Klein–Gordon levels of a pion bound to a Gaussian Ge nucleus, from both sides

In the continuum in three dimensions (ħ = c = 1, unit mass), (E − V)²ψ = (1 − ∇²)ψ with V = −0.234 erf(0.45r)/r. This models a fixed nucleus with Z = 32, with rounded parameters and no other forces, and mc² is taken as 139.6 MeV. Bound the lowest positive E for ℓ = 0, ℓ = 1 and ℓ = 2. Errors are relative to the binding energy 1 − E.

Bounds are rounded outwards (lower ones down, upper ones up). Errors come from the printed numbers.

In each sector, and for any φ(r), completing a square gives 1 − ∇² ≥ M = 1 + φ′ + (2ℓ + 2)φ/r − φ². A solution needs (E − V)² ≥ M somewhere, and V ≤ 0, so E ≥ inf L with L = V + √M. From above, a trial energy E < 1 is at or above the level once ⟨(E − V)²⟩ ≥ 1 + ⟨p²⟩ in some state, so any reduced radial function u gives E ≤ ⟨V⟩ + √(1 + ⟨p²⟩ − ⟨V²⟩ + ⟨V⟩²). From a simple start, and with coefficients from convex optimization, each step adds the term that does best and can be rounded and proved in interval arithmetic, with near ties going to the shorter formula. A few of the others, picked by rank, are compared with it, using unrounded and uncertified optima. The tables give L at a few radii, the lower bound's error, and the time to round and prove it. Errors are measured from the middle of a validated node count's interval.

Take ℓ = 0. As V ≥ −0.234/r, N = ½ + √(0.25 − 0.054756) ≈ 0.941864 gives E ≥ N/√(N² + 0.054756) ≥ 0.9704 (30%).
1. With φ = 0.23, M = 0.46/r + 0.9471 and L ≥ 0.9725, tightest at r ≈ 4.5.
2. Adding e^(−0.5r) removes 88% of the error. That gain would be 84% as large with r e^(−r) and 22% with r e^(−0.05r). With φ = 0.2035 − 0.203e^(−0.5r), M = 0.407/r + 0.95858775 − 0.406e^(−0.5r)/r + 0.184121e^(−0.5r) − 0.041209e^(−r) and L ≥ 0.97665, tightest at r ≈ 3.1 and 8.6.
3. Adding r e^(−r) removes 37% of the error. That gain would be 80% as large with r/(1 + r²) and 10% with e^(−0.1r). With φ = 0.201 − 0.196e^(−0.5r) − 0.04r e^(−r), M = 0.402/r + 0.959599 − 0.392e^(−0.5r)/r + 0.176792e^(−0.5r) − 0.158416e^(−r) + 0.05608r e^(−r) − 0.01568r e^(−1.5r) − 0.0016r²e^(−2r) and L ≥ 0.97686, tightest at r ≈ 2.5 and 8.3.
4. Adding r/(1 + r) removes 33% of the error. That gain would be 74% as large with r e^(−0.2r) and 11% with 1/(20 + r). With φ = 0.095 − 0.068e^(−0.5r) − 0.11r e^(−r) + 0.1183r/(1 + r), φ′ + 2φ/r = 0.19/r + 0.034(r − 4)e^(−0.5r)/r + 0.11(r − 3)e^(−r) + 0.1183(3 + 2r)/(1 + r)² and L ≥ 0.97698, tightest at r ≈ 2.2, 8.6 and ∞.
A node count gives 0.97722283 < E < 0.97722284.
step | L(1) | L(3.6) | L(6.9) | L(12) | L(20) | error | time
1 | 1.0749 | 0.9732 | 0.9729 | 0.9732 | 0.9732 | 21% | 20 ms
2 | 0.99139 | 0.97677 | 0.97678 | 0.97693 | 0.97772 | 2.5% | 90 ms
3 | 0.97947 | 0.97730 | 0.97698 | 0.97722 | 0.97810 | 1.6% | 0.1 s
4 | 0.97953 | 0.97738 | 0.97707 | 0.97708 | 0.97719 | 1.1% | 0.2 s
u = r e^(−0.18r) has ⟨p²⟩ = 0.0324, ⟨V⟩ ≈ −0.038223 and ⟨V²⟩ ≈ 0.001978, so the root is about 1.015816 and E ≤ 0.97760 (1.7%). u = r e^(−0.205√(r² + 6.25)) has ⟨p²⟩ ≈ 0.03474156, ⟨V⟩ ≈ −0.03975135 and ⟨V²⟩ ≈ 0.00206970, so the root is about 1.01698182 and E ≤ 0.9772305 (0.034%). The Schrödinger level, near 0.977602 with its rest mass, is too high by about 1.7%.

Take ℓ = 1. As V ≥ −0.234/r, N = ½ + √(2.25 − 0.054756) ≈ 1.98164 gives E ≥ N/√(N² + 0.054756) ≥ 0.993100 (0.28%).
1. With φ = 0.1188, M = 0.4752/r + 0.98588656 and L ≥ 0.99291, tightest at r ≈ 4.8 and ∞.
2. Adding r/(4 + r²) removes 91% of the error. That gain would be 99% as large with r/(1 + r). With φ = 0.11725 + 0.0182r/(4 + r²), M = 0.469/r + 0.9862524375 + 0.091/(4 + r²) − 0.0042679r/(4 + r²) − 0.03673124r²/(4 + r²)² and L ≥ 0.993101, tightest at r ≈ 20.
3. Adding r/(1 + r²) removes 33% of the error. That gain would be 29% as large with r e^(−r). With φ = 0.117 + 0.2r/(4 + r²) − 0.1795r/(1 + r²), M = 0.468/r + 0.986311 − 0.8975/(1 + r²) + 0.042003r/(1 + r²) + 1/(4 + r²) − 0.0468r/(4 + r²) + 0.32677975r²/(1 + r²)² + 0.0718r²/((1 + r²)(4 + r²)) − 0.44r²/(4 + r²)² and L ≥ 0.993107, tightest at r ≈ 18.
A node count gives 0.993119140 < E < 0.993119141.
step | L(5) | L(12) | L(20) | L(31) | L(50) | error | time
1 | 0.99294 | 0.99316 | 0.99311 | 0.99306 | 0.99301 | 3.0% | 30 ms
2 | 0.993154 | 0.993102 | 0.993102 | 0.993102 | 0.993102 | 0.26% | 0.1 s
3 | 0.993109 | 0.993114 | 0.993107 | 0.993112 | 0.993118 | 0.18% | 0.1 s
u = r² e^(−0.12r) has ⟨p²⟩ = 9/625 = 0.0144, ⟨V⟩ ≈ −0.01402075 and ⟨V²⟩ ≈ 0.00025892, so the root is about 1.00714332 and E ≤ 0.9931226 (0.050%). u = r^2.02 e^(−0.119r) has ⟨p²⟩ ≈ 0.013882429, ⟨V⟩ ≈ −0.013768123 and ⟨V²⟩ ≈ 0.000249111, so the root is about 1.006887719 and E ≤ 0.99311960 (0.0067%).

Take ℓ = 2. As V ≥ −0.234/r, N = ½ + √(6.25 − 0.054756) ≈ 2.9890247 gives E ≥ N/√(N² + 0.054756) ≥ 0.996949633 (0.00061%).
1. With φ = 0.0795, M = 0.477/r + 0.99367975 and L ≥ 0.99683, tightest at r = ∞.
2. Adding r/(4 + r²) removes 99.8% of the error. That gain would be 99.6% as large with r/(2 + r). With φ = 0.078037 + 0.0116r/(4 + r²), M = 0.468222/r + 0.993910226631 + 0.0812/(4 + r²) − 0.0018104584r/(4 + r²) − 0.02333456r²/(4 + r²)² and L ≥ 0.99694945, tightest at r ≈ 40.
A node count gives 0.9969496517 < E < 0.9969496518.
step | L(10) | L(28) | L(43) | L(62) | L(90) | error | time
1 | 0.99708 | 0.99699 | 0.99694 | 0.99691 | 0.99689 | 3.9% | 30 ms
2 | 0.99695453 | 0.99694962 | 0.99694946 | 0.99694958 | 0.99694976 | 0.0066% | 0.1 s
u = r³ e^(−0.078r) has ⟨p²⟩ = 0.006084, ⟨V⟩ ≈ −0.0060839837 and ⟨V²⟩ ≈ 0.0000444156, so the root is about 1.0030336980 and E ≤ 0.996949715 (0.0021%).

Without the node counts, the best bounds above put the steps from one of these levels to the next between 2.216 and 2.254 MeV, and between 0.5346 and 0.5365 MeV.